Using the spin of an open shell in a 2-RDM bound: 8 electrons in 6 orbitals of CoF(CO)₂

CoF(CO)₂, trigonal planar at the metal. It lies in the yz plane. Bond lengths in Å: C3–O4 1.15. We keep 8 electrons in 6 localized ROHF/def2-SVP orbitals of the triplet, and freeze the other 56. Filled in the mean field: 1 = sp(O4), 2 = π(C3–O4), 3 = d(Co). Half filled: 4 = d′(Co), 5 = dyz(Co). Empty: 6 = π*(C3–O4).

H = Σ h_pq E_pq + ½ Σ (pq|rs)(E_pq E_rs − δ_qr E_ps), where E_pq = a_p†a_q + b_p†b_q, and a and b annihilate up and down electrons. Our bounds are for this finite model, defined by these rounded integrals, with h_pq = h_qp, (pq|rs) = (qp|rs) = (rs|pq) and all others zero. Repulsion integrals under 4 were replaced by their mean field. All energies are in millihartree.
h11 = −3671, h22 = −3333, h33 = −3415, h44 = −3511, h55 = −3581, h66 = −2751, h12 = 2, h14 = 1, h15 = 16, h23 = −50, h24 = 17, h25 = 15, h26 = 265, h34 = −6, h35 = 32, h36 = −224, h45 = −8, h46 = 13, h56 = 65
(11|11) = 895, (11|22) = 633, (11|33) = 173, (11|44) = 162, (11|55) = 166, (11|66) = 437, (22|22) = 652, (22|33) = 212, (22|44) = 197, (22|55) = 202, (22|66) = 498, (33|33) = 708, (33|44) = 730, (33|55) = 758, (33|66) = 322, (44|44) = 914, (44|55) = 827, (44|66) = 306, (55|55) = 898, (55|66) = 317, (66|66) = 535
(12|12) = 68, (16|16) = 36, (23|23) = 5, (26|26) = 127, (34|34) = 31, (35|35) = 18, (36|36) = 53, (45|45) = 38, (46|46) = 4, (56|56) = 10
(11|15) = 8, (11|23) = 20, (11|24) = −7, (11|25) = −20, (11|26) = −186, (11|35) = −7, (11|36) = −48, (11|46) = 8, (11|56) = 22, (22|23) = 7, (22|24) = −5, (22|25) = −16, (22|26) = −114, (22|35) = −9, (22|36) = −56, (22|45) = 4, (22|46) = 8, (22|56) = 23, (33|15) = −6, (33|23) = 14, (33|25) = 9, (33|26) = 47, (33|36) = 125, (33|46) = −12, (33|56) = −45, (44|15) = −6, (44|23) = 17, (44|25) = 9, (44|26) = 43, (44|34) = 4, (44|36) = 140, (44|46) = −17, (44|56) = −54, (55|15) = −7, (55|23) = 18, (55|25) = 10, (55|26) = 45, (55|36) = 146, (55|46) = −16, (55|56) = −60, (66|23) = −12, (66|26) = 25, (66|35) = −13, (66|36) = −44, (66|45) = 5, (66|46) = 5, (66|56) = 15
(12|13) = 7, (12|15) = −4, (12|16) = −47, (13|16) = −5, (23|26) = −20, (23|36) = 10, (24|26) = 4, (25|26) = 11, (34|46) = 10, (36|46) = −5, (36|56) = −19, (45|46) = −4

How cheaply can we narrow the window on the energy E of the lowest triplet, and how much comes from its spin alone? The variational 2-RDM (two-electron reduced density matrix) lower bound, or bootstrap, is a semidefinite program. Its unknowns are the one- and two-body moments (expectation values), and it minimizes ⟨H⟩ under conditions that the true state meets. The moments that it finds, the minimizer, need not be those of any state. They can be taken real, and averaged over spin rotations. For an open shell, averaging over rotations makes the program smaller but the bound weaker. We start with the sum rules ⟨N⟩ = 8, ⟨E_pq N⟩ = 8⟨E_pq⟩ and ⟨S²⟩ = 2, and with ⟨O†O⟩ ≥ 0 for every O that removes two electrons (the P condition), adds two (Q) or moves one (G). Our plan from the start is to take the state with Sz = S in place of the average over rotations. In the first step we compare that with some cheap conditions, and then we set a target for the gap. At each later step we try further conditions, going on to larger ones, up to a limit, if none gains much. We shortlist them by their results, and from that list keep the cheapest that meets the target, or else the cheapest that gains at least half as much as the best.

For orbital 1, say, α1 = a1†a1, β1 = b1†b1, α1′ = 1 − α1, n1 = E11, m1 = 2 − n1, q1 = n1 − 1, S1 is its spin, and z1 and s1 project on zero and single occupation. A configuration lists the number of electrons in each orbital. The upper bound comes from a truncated configuration-interaction (CI) trial state, here CI in the configurations 222110, 202112, 212111, 220112, 221111, 022112, 221210, 202121, 221102, 222101, 221120 and 212210, at −16598.005. Its main configurations, with their weights rounded down, are 222110 97.9%, 202112 1.4%, 212111 0.19%, 220112 0.16%, 221111 0.14%, 022112 0.02%. We build several such states with the help of full CI, which is affordable here, and pick one with a small error. Full CI also guides the search, by showing how much is left to gain. Numbers are computed in floating point unless they are called proved. Proved bounds are rounded outwards. Unproved energies and gains can be off by 1 in their last digit, as we round them so that they add up. Working uses the printed numbers, an expectation value given without working uses the unrounded moments, and a 0 may be a small number rounded.

Step 1. P, Q and G give −16601.846, which leaves a gap of 3.841. We show a few of the moments, rounded, in units of 10⁻⁴. We mostly pick ones that differ a lot from the trial state's, or that a test below depends on.
moment | meaning | trial state | minimizer
m3 | holes in d(Co) | 51 | 292
q5 | excess electrons in dyz(Co) | 0 | 203
z2 | π(C3–O4) empty | 143 | 160
q4n6 | excess electrons in d′(Co) times electrons in π*(C3–O4) | 0 | 57
S2·S4 | spin correlation of π(C3–O4) and d′(Co) | −1 | 81
S2·S5 | spin correlation of π(C3–O4) and dyz(Co) | −1 | 36
E63 | an electron from d(Co) to π*(C3–O4) | −164 | −481
Against the trial state, the minimizer changes the terms of H that move no electrons by +8.09. Among the others, it saves most on moving an electron from d(Co) to π*(C3–O4) (−5.75), then a pair from d(Co) to π*(C3–O4) (−3.18).

In this step we search separately for inequalities that involve the total spin, and reserve up to two numbered tests for them, even if other kinds of test promise more. To find the other numbered tests, we scan thousands of simple inequalities at the minimizer, and pick a few that it breaks, favouring short ones with a large estimated gain.

(1) While π(C3–O4) holds one electron, the other orbitals have spin ½ or 3/2, to make 1 in all. Then S2·S = ½(S² + S2² − (S − S2)²) is 1 or −½. So S2·S ≤ s2.
⟨S2·S⟩ = ⟨¾ s2 + S1·S2 + S2·S3 + S2·S4 + S2·S5 + S2·S6⟩ = ¾(78) + 0 + 0 + 81 + 36 + (−14) = 161.5
⟨s2 − S2·S⟩ = 78 − 161.5 = −83.5, which is impossible. The trial state gives 21.7.

(2) The spin of d′(Co) can couple to π(C3–O4) only while that holds one electron, and S2·S4 is −¾ in a singlet and ¼ in a triplet. So S2·S4 ≤ ¼ s2.
⟨¼ s2 − S2·S4⟩ = ¼(78) − 81 = −61.5, which is impossible. The trial state gives 6.2.

(3) X = α4 + β4 − α6 takes integer values, so X(X − 1) ≥ 0.
⟨½X(X − 1)⟩ = ⟨α6 + α4β4 − α4α6 − β4α6⟩ = 242 + 9 − 111 − 160 = −20, which is impossible. The trial state gives 1.5.

Erdahl's T1 condition is ⟨O†O + OO†⟩ ≥ 0 for any sum O of products of three annihilators. The three-body terms cancel. T2 is like T1, but for products of a creator followed by two annihilators. Braces limit O to some orbitals. Three sets in braces give the orbitals for each of O's three factors. Doublet or quartet limits O to that spin. We can ask that a few orbitals have a positive reduced density matrix, with only the electron numbers and spins that the other orbitals can complete. Its higher moments are new unknowns, shared with any other condition on those orbitals.
A condition's cost is its number of Lagrange multipliers: one for an equation or inequality, and r(r + 1)/2 for each spin block with r rows, which makes 2034 for P, Q and G. Its least eigenvalue is that of its matrix at the current minimizer, in the moments' units, with a row for each distinct product of operators. Its gain is the rise in the bound when we add it and solve again. A density matrix has a row for each allowed state. Higher moments are chosen to make the least eigenvalue as large as possible, even where kept conditions share them.
Instead of averaging over rotations, we can take the member |ψ⟩ of the multiplet with Sz = S. Its up and down moments are then separate unknowns, the sum rules say that N↑ − 5, N↓ − 3 and S₊ = Σ a_p†b_p annihilate it, and each block has one change in Sz instead of one spin.
To search for good orbitals for a type of condition, we estimate the gains of many choices, solve with up to three of the most promising, and list the best. Other candidates may just take the orbitals of a numbered test. In all we solve with 14 conditions, and list 10.
condition | cost | least eigenvalue | gain
(3) alone | 1 | – | 0.020
(1) for every choice of orbitals | 6 | – | 0.164
density matrix of {2,4} | 14 | −31 | 0.151
density matrix of {4,6} | 14 | −9.7 | 0.055
(2) for every choice of orbitals | 30 | – | 0.161
doublet T1 on {2,6}{3,6}{2,3,5} | 120 | −51 | 1.623
density matrix of {2,3,5,6} | 426 | −4.7 | 2.615
T1 on {1,2,3,5,6} | 875 | −52 | 2.048
T2 on {3,4,5,6}†{2,4}{3,4,6} | 1200 | −98 | 2.088
P, Q and G for Sz = S | 5772 | – | 3.099
Taking Sz = S gains most in this table, but we put a low cap on the others' cost. Adding all of T1 instead would gain 2.346 at a cost of 2695. As planned, we take Sz = S from now on, and the gap falls to 0.742. We set a target of 0.3.

Step 2. The unit is now 10⁻⁵.
moment | meaning | trial state | minimizer
q5 | excess electrons in dyz(Co) | 3 | 350
m3q5 | holes in d(Co) times excess electrons in dyz(Co) | −8 | 565
q4q5 | excess electrons in d′(Co) times excess electrons in dyz(Co) | 0 | −27
α2 − β2 | spin density of π(C3–O4) | −24 | 170
α5 − β5 | spin density of dyz(Co) | 99941 | 99553

The negative eigenvalues of the whole T1 matrix, over spin orbitals, add up to −941 in those units, with most weight on products of the orbitals 335 (20%), 266 (17%), 226 (10%) and 166 (8%). Those of T2 add up to −5869, led by 6†35 (13%), 3†26 (8%), 2†35 (6%) and 3†16 (5%).

(4) X = α4 + β4 + β5 − 1 takes integer values, so X(X − 1) ≥ 0.
⟨½X(X − 1)⟩ = ⟨1 − α4 − β4 − β5 + α4β4 + α4β5 + β4β5⟩ = 100000 − 99902 − 148 − 398 + 53 + 359 + 14 = −22, which is impossible. The trial state gives 0.

(5) This tests the amplitude for moving a pair from d(Co) to π*(C3–O4) with the T1 operators u = a3b3b5, v = a2b2b6 and w = b5a6b6, writing (u,v) for ⟨u†v + vu†⟩.
(u,u) = ⟨α3β3β5 + α3′β3′β5′⟩ = ⟨β5 + α3′β3′ − α3′β5 − β3′β5⟩ = 398 + 300 − 242 − 363 = 93
(v,v) = ⟨α2β2β6 + α2′β2′β6′⟩ = ⟨β6 + α2′β2′ − α2′β6 − β2′β6⟩ = 1934 + 1431 − 1403 − 1666 = 296
(w,w) = ⟨β5α6β6 + β5′α6′β6′⟩ = ⟨1 − β5 − α6 − β6 + β5α6 + β5β6 + α6β6⟩ = 100000 − 398 − 2053 − 1934 + 338 + 281 + 1726 = 97960
(u,v) = 0
(u,w) = ⟨a6†b6†b3a3⟩ = −4998
(v,w) = ⟨−a6†b5†b2a2⟩ = 1547
For O = 20u − 4v + w, (O,O) = 400(93) + 16(296) + 97960 − 160(0) + 40(−4998) − 8(1547) = −72400, which is impossible. The trial state gives 4638.

Spin-resolved P, Q and G count only the part of O|ψ⟩ whose spin equals its Sz = M ≥ 0. With O′ = [S₊, O] and O″ = [S₊, O′], its squared norm is ⟨O†O⟩ − ⟨O′†O′⟩/(2M + 2) + ⟨O″†O″⟩/(2(2M + 2)(2M + 3)).
We solve with 14 conditions, and list 11.
condition | cost | least eigenvalue | gain
(4) alone | 1 | – | 0.017
density matrix of {4,5} | 21 | – | 0.019
T1 on {3,5,6} | 92 | −235 | 0.191
density matrix of {3,5,6} | 116 | – | 0.205
T2 on {1,2} | 116 | 0.12 | 0.000
T1 on {2,5}{3,6}{2,3,6} | 362 | −207 | 0.351
T1 on {2,3,5,6} | 620 | −237 | 0.373
spin-resolved Q | 906 | −19 | 0.002
spin-resolved P | 906 | 0 | 0.000
T2 on {2,3,6}†{3,5}{3,5,6} | 1212 | −215 | 0.141
spin-resolved G | 3960 | −47 | 0.058
We keep T1 on {3,5,6}, and the gap falls to 0.551.

Step 3. The unit is now 10⁻⁴.
moment | meaning | trial state | minimizer
m3 | holes in d(Co) | 51 | 86
m2n6 | holes in π(C3–O4) times electrons in π*(C3–O4) | 588 | 623
α2 − β2 | spin density of π(C3–O4) | −2 | 18
α4 − β4 | spin density of d′(Co) | 9984 | 9962
E63² | a pair from d(Co) to π*(C3–O4) | −797 | −936

The negative eigenvalues of T1 add up to −69, led by 266 (24%), 226 (15%), 334 (13%) and 345 (9%). Those of T2 add up to −366, led by 3†26 (11%), 6†34 (10%), 6†35 (4%) and 3†36 (4%).

(6) This tests the amplitude for moving a pair from d(Co) to π*(C3–O4) with the T1 operators u = b2a6b6 and v = b2a3b3.
(u,u) = ⟨β2α6β6 + β2′α6′β6′⟩ = ⟨β2′ − β2′α6 − β2′β6 + α6β6⟩ = 172 − 161 − 167 + 169 = 13
(v,v) = ⟨β2α3β3 + β2′α3′β3′⟩ = ⟨1 − β2′ − α3′ − β3′ + β2′α3′ + β2′β3′ + α3′β3′⟩ = 10000 − 172 − 31 − 56 + 11 + 20 + 28 = 9800
(u,v) = ⟨a6†b6†b3a3⟩ = −468
For O = 20u + v, (O,O) = 400(13) + 9800 + 40(−468) = −3720, which is impossible. The trial state gives 2166.

We solve with 13 conditions, and list 9.
condition | cost | least eigenvalue | gain
T1 on {2}{3,6}{3,6} | 32 | −11 | 0.080
T2 on {1,3} | 116 | −0.28 | 0.001
density matrix of {2,3,6} | 116 | – | 0.128
T2 on {2,3,5,6}†{2}{6} | 176 | −2.9 | 0.006
T1 on {2,3,5,6} | 620 | −15 | 0.182
spin-resolved P | 906 | 0 | 0.000
spin-resolved Q | 906 | −0.11 | 0.001
T1 on {3,4,6}{3,4,6}{2,4,5,6} | 1178 | −12 | 0.317
spin-resolved G | 3960 | −4.6 | 0.056
We keep T1 on {3,4,6}{3,4,6}{2,4,5,6}, and the gap falls to 0.234.

T2′ extends T2 by letting each of its two squares add its own single annihilators, on any of the same orbitals, to O.
That meets the target. All three spin-resolved conditions, in place of our additions, would leave 0.683. Leaving out each addition in turn would lose 0.035 and 0.317. So T1 on {3,5,6}, the costliest that the target can spare, could now be dropped, which would save 92 and leave a gap of 0.269. For comparison, P, Q and G for Sz = S would leave 0.119 with all of T1 at a cost of 8610, or 0.114 with all of T2′ at a cost of 109632.

For the conditions that we kept, the Lagrange multipliers write H as a constant plus terms with nonnegative expectation values (a sum-of-squares certificate, too long to print). Rounding them and the trial state, checking in exact arithmetic and rounding the result outwards proves −16598.239 ≤ E ≤ −16598.004.
Evaluating the certificate in the trial state shows where the remaining gap is, rounded so as to add up: 0.004 in P, 0.053 in Q, 0.076 in G, 0.004 in T1 on {3,5,6} and 0.097 in T1 on {3,4,6}{3,4,6}{2,4,5,6}. Full CI gives −16598.119, so 0.114 of the gap is the trial state's own error.